Pair binding on a seven-site cluster with nine bonds in the repulsive Hubbard model, over a range of U

The seven sites have one orbital each, and the nine bonds are 1–2–3–4, 5–6, 1–3, 1–4, 1–5, 2–4 and 5–7. The Hamiltonian is H = −t Σ hᵢⱼ + U Σ nᵢ↑nᵢ↓, where hᵢⱼ = Σσ (c†ᵢσ cⱼσ + h.c.) hops along a bond. Here t = 1, so energies are in units of t.

E(N) is the lowest energy of this finite model with N electrons, and Δ = E(8) + E(6) − 2E(7) is negative when a pair binds. What is its sign throughout 1 ≤ U ≤ 2?

Lower bounds are rounded down, intervals where Δ's sign is proved are rounded inwards, and those that contain a change of sign outwards. Percentages come from the printed intervals.

The one-electron levels are −3.109, −1.484, 0, 0.679, 1 (twice) and 1.915, so seven free electrons leave an open shell, with one in the orbital at 0.679. Values on a grid prove nothing in between, but each E is a minimum of functions linear in U, and so is concave. It therefore lies above the chord through any two lower bounds, between their points, and below the straight line ⟨H(U)⟩ of any one trial state, whose slope is that state's number of doubly occupied sites. The lower bounds below come from verified Cholesky factorizations (the numbers of multiplets are 1225 for N = 6, 1225 for N = 7 and 1225 for N = 8; 4.7 s in all), and the lines from the lowest state at each point, rounded upwards.

U | E(6) ≥ | line above E(6) | E(7) ≥ | line above E(7) | E(8) ≥ | line above E(8)
1 | −7.7230 | −9.0766 + 1.3538U | −6.5946 | −8.4036 + 1.8091U | −5.3472 | −7.3099 + 1.9628U
1.36 | −7.2518 | −8.9674 + 1.2616U | −5.9572 | −8.3132 + 1.7325U | −4.6613 | −7.1781 + 1.8507U
1.4 | −7.2016 | −8.9522 + 1.2506U | −5.8880 | −8.3016 + 1.7241U | −4.5875 | −7.1623 + 1.8393U
1.5 | −7.0780 | −8.9112 + 1.2223U | −5.7327 | −7.8811 + 1.4324U | −4.4050 | −7.1223 + 1.8116U
1.6 | −6.9572 | −8.8657 + 1.1929U | −5.5910 | −7.8329 + 1.4013U | −4.2252 | −7.0812 + 1.7851U
1.7 | −6.8394 | −8.8154 + 1.1624U | −5.4525 | −7.7797 + 1.3691U | −4.0480 | −7.0393 + 1.7597U
2 | −6.5764 | −8.1715 + 0.7977U | −5.1444 | −7.0132 + 0.9345U | −3.5308 | −6.9092 + 1.6893U

The lines above E(7) from U = 1 and 1.36 meet at U ≈ 1.18016, at a height of −6.2686. The rival chord, under the mean of E(6) and E(8), is at −6.2456 there and clears both ends too, so Δ > 0 on that whole interval. Between U = 1.7 and 1.6, the chord under the mean of E(6) and E(8) minus the line −7.7797 + 1.3691U above E(7) goes from 0.00853 to −0.00206, which gives Δ > 0 from 1.7 down to 1.620. Between U = 1.5 and 1.6, the chord under E(7) minus the line −8.01675 + 1.51695U above the mean of E(6) and E(8) goes from 0.008625 to −0.00137, which gives Δ < 0 from 1.5 up to 1.586. The points were chosen one at a time, each near the middle of a long stretch that was still open. Using every interval's chords and the lines from its two ends, they decide this much:

point added | proved | share of the range left open
1 and 2 | Δ > 0 on (1, 1.18) and (1.84, 2) | 66%
1.5 | Δ > 0 on (1, 1.26) and (1.8, 2); Δ < 0 on (1.46, 1.52) | 48%
1.6 | Δ > 0 on (1, 1.26) and (1.78, 2); Δ < 0 on (1.46, 1.6) | 38%
1.4 | Δ > 0 on (1, 1.34) and (1.78, 2); Δ < 0 on (1.38, 1.6) | 22%
1.7 | Δ > 0 on (1, 1.345) and (1.606, 2); Δ < 0 on (1.372, 1.6) | 3.3%
1.36 | Δ > 0 on (1, 1.3624) and (1.6052, 2); Δ < 0 on (1.3647, 1.6004) | 0.71%

Δ changes sign somewhere in 1.3624 ≤ U ≤ 1.3647. Δ changes sign somewhere in 1.6004 ≤ U ≤ 1.6052. Repulsion alone thus binds a pair here: at U = 1.5, two copies of the cluster gain at least 0.0172 (in units of t) by holding 6 and 8 electrons instead of 7 each.